A one-dimensional mixture of two Bose gases with contact repulsion

Spinless particles fill an infinite line, with ħ = 1, total density 1 and pair potentials λc δ(x − x′). We bound the ground-state energy per particle, E, at λ = 0.02, 0.2, 0.5 and 2.

Species | Density | Mass | c with A | c with B
A (boson) | 0.8 | 1 | 4 | 1
B (boson) | 0.2 | 1.25 | 1 | 4

Bounds on E and e(γ) are rounded outwards (lower ones down, upper ones up). Gaps come from the printed numbers.

A Lieb–Liniger gas of density n, inverse mass μ and coupling g has the energy density μn³e(γ)/2, with γ = g/(μn). Here e rises from γ at weak coupling to π²/3, and is enclosed from its integral equation, at the unrounded γ. The lowest state of any symmetry is bosonic, so this is a lower bound for any set of species that share μ and g. Split H into such pieces, where the μ's of those that hold a species add to at most its 1/mass, and the g's of those that hold a pair to at most its λc. The pieces' energies add to a lower bound.

λ | Piece | n | μ | g | γ | e(γ) ≥ | Energy
0.02 | AB | 1 | 0.28 | 0.02 | 0.0714 | 0.063657 | 0.0089120
0.02 | A | 0.8 | 0.72 | 0.06 | 0.104 | 0.090601 | 0.0166996
0.02 | B | 0.2 | 0.52 | 0.06 | 0.577 | 0.41225 | 0.0008575
So E ≥ 0.026469.
0.2 | AB | 1 | 0.3 | 0.2 | 0.667 | 0.4640 | 0.06960
0.2 | A | 0.8 | 0.7 | 0.6 | 1.07 | 0.6736 | 0.12071
0.2 | B | 0.2 | 0.5 | 0.6 | 6.00 | 1.918 | 0.00384
So E ≥ 0.1941.
0.5 | AB | 1 | 0.3 | 0.5 | 1.67 | 0.9283 | 0.13925
0.5 | A | 0.8 | 0.7 | 1.5 | 2.68 | 1.264 | 0.22651
0.5 | B | 0.2 | 0.5 | 1.5 | 15.0 | 2.571 | 0.00514
So E ≥ 0.3709.
2 | AB | 1 | 0.4 | 2 | 5.00 | 1.768 | 0.3536
2 | A | 0.8 | 0.6 | 6 | 12.5 | 2.461 | 0.3780
2 | B | 0.2 | 0.4 | 6 | 75.0 | 3.121 | 0.0050
So E ≥ 0.736.

From above, a group of species shares one Lieb–Liniger wavefunction, with μ averaged over its particles and g over its pairs. Groups that overlap are independent, and add the mean field λc n n′ for each two of their species.

λ | Group | n | μ | g | γ | e(γ) ≤ | Energy
0.02 | A | 0.8 | 1 | 0.08 | 0.100 | 0.087231 | 0.0223311
0.02 | B | 0.2 | 0.8 | 0.08 | 0.500 | 0.36600 | 0.0011712
Mean field adds 0.0032000, so E ≤ 0.026703.
0.2 | A | 0.8 | 1 | 0.8 | 1.00 | 0.6393 | 0.16366
0.2 | B | 0.2 | 0.8 | 0.8 | 5.00 | 1.769 | 0.00566
Mean field adds 0.03200, so E ≤ 0.2014.
0.5 | A | 0.8 | 1 | 2 | 2.50 | 1.212 | 0.31027
0.5 | B | 0.2 | 0.8 | 2 | 12.5 | 2.462 | 0.00788
Mean field adds 0.08000, so E ≤ 0.3982.
2 | A | 0.8 | 1 | 8 | 10.0 | 2.311 | 0.5916
2 | B | 0.2 | 0.8 | 8 | 50.0 | 3.043 | 0.0097
Mean field adds 0.3200, so E ≤ 0.922.

Method | λ = 0.02 | λ = 0.2 | λ = 0.5 | λ = 2
E ≥, pieces of one species (0.08 s per λ) | 0.023501 | 0.1692 | 0.3180 | 0.601
E ≥, pieces of up to two species (0.02 s) | 0.026469 | 0.1941 | 0.3709 | 0.736
E ≤, all independent | 0.026703 | 0.2014 | 0.3982 | 0.922
E ≤, one group | 0.027279 | 0.2137 | 0.4301 | 0.943
E ≤, all apart | 0.035304 | 0.2660 | 0.5171 | 1.043
E ≤, best grouping | 0.026703 | 0.2014 | 0.3982 | 0.922
best gap/upper bound | 0.88% | 3.6% | 6.9% | 20%